Two strictly correlated electrons in a row of two Gaussian dots

On a continuous line, the density ρ is a sum of normalized peaks, with weights 1 for exp(−x²) and 1 for exp(−(x − 3)²). Pairs at distance d repel with w = 1/d. V is the least mean repulsion of any plan, a joint distribution of the two positions with density ρ.

Bounds on the repulsion are rounded outwards (lower ones down, upper ones up). Gaps come from the printed numbers.

Let N(x) be the mean number to the left of x. For falling, convex w, Seidl's plan is optimal (Colombo, De Pascale and Di Marino): draw t uniformly from (0, 1), and put the electrons where N(x) = t and t + 1. It keeps the count in every interval as steady as whole numbers allow. Here the electrons' territories meet at x = 1.50.

To bound its energy, cut t into K equal slices. Since w is convex, a pair's mean repulsion in a slice is at least w at its mean distance (Jensen), and at most the chord of w there, drawn across all distances that the positions' ranges allow (w at the least, if they are unbounded). For K = 5, with the chords from unrounded positions:
t | ranges of the positions | mean positions | repulsion ≥ | ≤
0 to 0.2 | −∞ to −0.60, 1.50 to 2.41 | −0.99, 2.05 | 0.328 | 0.478
0.2 to 0.4 | −0.60 to −0.18, 2.41 to 2.82 | −0.38, 2.62 | 0.333 | 0.340
0.4 to 0.6 | −0.18 to 0.18, 2.82 to 3.18 | 0.00, 3.00 | 0.333 | 0.339
0.6 to 0.8 | 0.18 to 0.59, 3.18 to 3.60 | 0.38, 3.38 | 0.333 | 0.340
0.8 to 1 | 0.59 to 1.50, 3.60 to ∞ | 0.95, 3.99 | 0.328 | 0.478

Averaging over the slices, with the last upper bound standing for V in gap/V:
K | V ≥ | V ≤ | gap/V | time
1 | 0.331 | no bound | – | <0.01 s
2 | 0.331 | 0.667 | 101% | <0.01 s
5 | 0.3310 | 0.3950 | 19% | 0.01 s
20 | 0.3315 | 0.3380 | 2.0% | 0.04 s
100 | 0.33156 | 0.33214 | 0.17% | 0.2 s
500 | 0.331579 | 0.331648 | 0.021% | 0.9 s

The dual certificate is the Kantorovich potential u, whose slope at x is the leftward force from the other electron when one is at x. With u(−∞) = 0, uncertified and from unrounded positions:
x | ρ | N(x) | the other | u′ | u
−1.5 | 0.059 | 0.017 | 1.6 | 0.101 | 0.331
−1 | 0.21 | 0.079 | 2.0 | 0.110 | 0.385
−0.5 | 0.44 | 0.240 | 2.5 | 0.111 | 0.440
0 | 0.56 | 0.500 | 3.0 | 0.111 | 0.496
0.5 | 0.44 | 0.760 | 3.5 | 0.111 | 0.551
1 | 0.22 | 0.924 | 4.0 | 0.110 | 0.607
2 | 0.22 | 1.076 | −1.0 | −0.110 | 0.607
2.5 | 0.44 | 1.240 | −0.5 | −0.111 | 0.551
3 | 0.56 | 1.500 | 0.0 | −0.111 | 0.496
3.5 | 0.44 | 1.760 | 0.5 | −0.111 | 0.440
4 | 0.21 | 1.921 | 1.0 | −0.110 | 0.385
4.5 | 0.059 | 1.983 | 1.4 | −0.101 | 0.331

Moving the peaks, with their shapes fixed (K = 200):
centres | V ≥ | V ≤
0, 1.5 | 0.59260 | 0.59296
0, 2.25 | 0.43284 | 0.43312
0, 4.5 | 0.22219 | 0.22247
0, 6 | 0.16666 | 0.16708